Quantum Max Cut on a triangle-free graph with 9 vertices and 11 edges

On 9 qubits, hᵢⱼ = (1 − SWAPᵢⱼ)/2 projects on a singlet. Bound the top eigenvalue λ of Σ hᵢⱼ over the 11 edges 1–2, 1–5, 2–3, 3–4, 3–7, 4–5, 5–6, 5–9, 6–7, 7–8, 8–9.

Bounds are rounded outwards (lower ones down, upper ones up). Percentages come from the printed bounds, and the share of λ that the matching achieves is rounded down.

Any state's score bounds λ from below. A maximum cut, {1,3,4,6,8,9} | {2,5,7}, misses 3–4, 8–9, and scores 9/2 as a product state. Singlets on the matching 1–5, 3–4, 6–7, 8–9 leave 1/4 on the other edges, and score 4 + 7/4 = 5.75.

From above, a star of d edges has Σh ≤ (d+1)/2, so the positive parts of 2⟨h⟩ − 1 form a fractional matching. Its dual, yᵢ + yⱼ ≥ 1 with y = 1/2 on every vertex, gives λ ≤ (11 + 4.5)/2 = 7.75.

Squares of Hermitian operators are nonnegative, and expand by h² = h and {hᵢⱼ, hᵢₖ} = (hᵢⱼ + hᵢₖ − hⱼₖ)/2. Images are under (1 9)(2 8)(3 7)(4 6).
  (4 − 3h₁₂ − 2h₁₅)² = 16 − 12h₁₂ − 9h₁₅ − 3h₂₅, weight 3, 2 images
  (4 − 3h₁₂ − 2h₂₃)² = 16 − 12h₁₂ − 9h₂₃ − 3h₁₃, weight 2, 2 images
  (7 − 3h₂₃ − 5h₃₄ − 2h₃₇)² = 49 − 22.5h₂₃ − 32.5h₃₄ − 16h₃₇ − 7.5h₂₄ − 3h₂₇ − 5h₄₇, weight 2, 2 images
  (4 − (h₁₅ + h₅₉) − 2(h₄₅ + h₅₆))² = 16 − 4.5(h₁₅ + h₅₉) − 8(h₄₅ + h₅₆) − (h₁₄ + h₁₆ + h₄₉ + h₆₉) − 0.5h₁₉ − 2h₄₆, weight 8
The weighted sum is ≥ 0, with constant 2×3×16 + 2×2×16 + 2×2×49 + 8×16 = 484. Dropping non-edges, each coefficient of −h should reach 64:
  1–2, 8–9: 3×12 + 2×12 = 60, short by 4 each
  1–5, 5–9: 3×9 + 8×4.5 = 63, short by 1 each
  2–3, 7–8: 2×9 + 2×22.5 = 63, short by 1 each
  3–4, 6–7: 2×32.5 = 65
  3–7: 2×2×16 = 64
  4–5, 5–6: 8×8 = 64
Since h ≤ 1, λ ≤ (484 + 12)/64 = 7.75.

Diagonalization certifies 6.67174 ≤ λ ≤ 6.67175. Measured from the lower end, the stars are 16% off and these squares 16%. At level k of a hierarchy, a semidefinite program finds the best sum of squares of degree-k polynomials in Paulis or swaps:
  Pauli level 1 (20 moments): λ ≤ 9.5307, 43% off
  swap level 1 (218 moments): λ ≤ 6.9463, 4.1% off
  Pauli level 2 (218 moments, 0.1 s): λ ≤ 6.8039, 2.0% off
  swap level 1 plus products of two edges (521 moments, 0.5 s): λ ≤ 6.67176, <0.001% off

Uncertified ⟨h⟩ at swap level 1 (in brackets, the top eigenstate), for one edge of each symmetry class: 0.81 (0.79) on 1–2, 0.55 (0.51) on 1–5, 0.56 (0.57) on 2–3, 0.67 (0.51) on 3–4, 0.62 (0.71) on 3–7, 0.58 (0.61) on 4–5. The relaxation puts 12.087 on the 36 pairs within {1…9}, where a total spin ≥ 1/2 allows (9 − 1)(9 + 3)/8 = 12. That constraint alone gives 6.9415, closing 2% of the gap. Summed before rounding, the relaxation puts 3.162 on 1–2, 1–5, 2–3, 3–4, 4–5, whose top eigenvalue is ≈ 3.118. That constraint with its symmetry images gives 6.9305, closing 6% of the gap.

Total spin 9/2 scores 0. For each lower total spin S, the top eigenvalue, and its bound from swap level 1 with ⟨hS²⟩ = S(S+1)⟨h⟩ imposed:
  S = 7/2, irrep [8,1], dimension 9 − 1 = 8: x/2 ≈ 2.651, where x² − 7x + 9 = 0; bound 2.656
  S = 5/2, irrep [7,2], dimension 36 − 9 = 27: 4.897; bound 4.968
  S = 3/2, irrep [6,3], dimension 84 − 36 = 48: 6.148; bound 6.324
  S = 1/2, irrep [5,4], dimension 126 − 84 = 42: 6.672; bound 6.912
Only S = 1/2 has a bound reaching λ.

By the printed squares alone, the matching achieves 5.75/7.75 ≥ 74.1% of λ. With an integral matching the star formula would read (11 + 4)/2 = 7.5, which the squares miss but diagonalization confirms.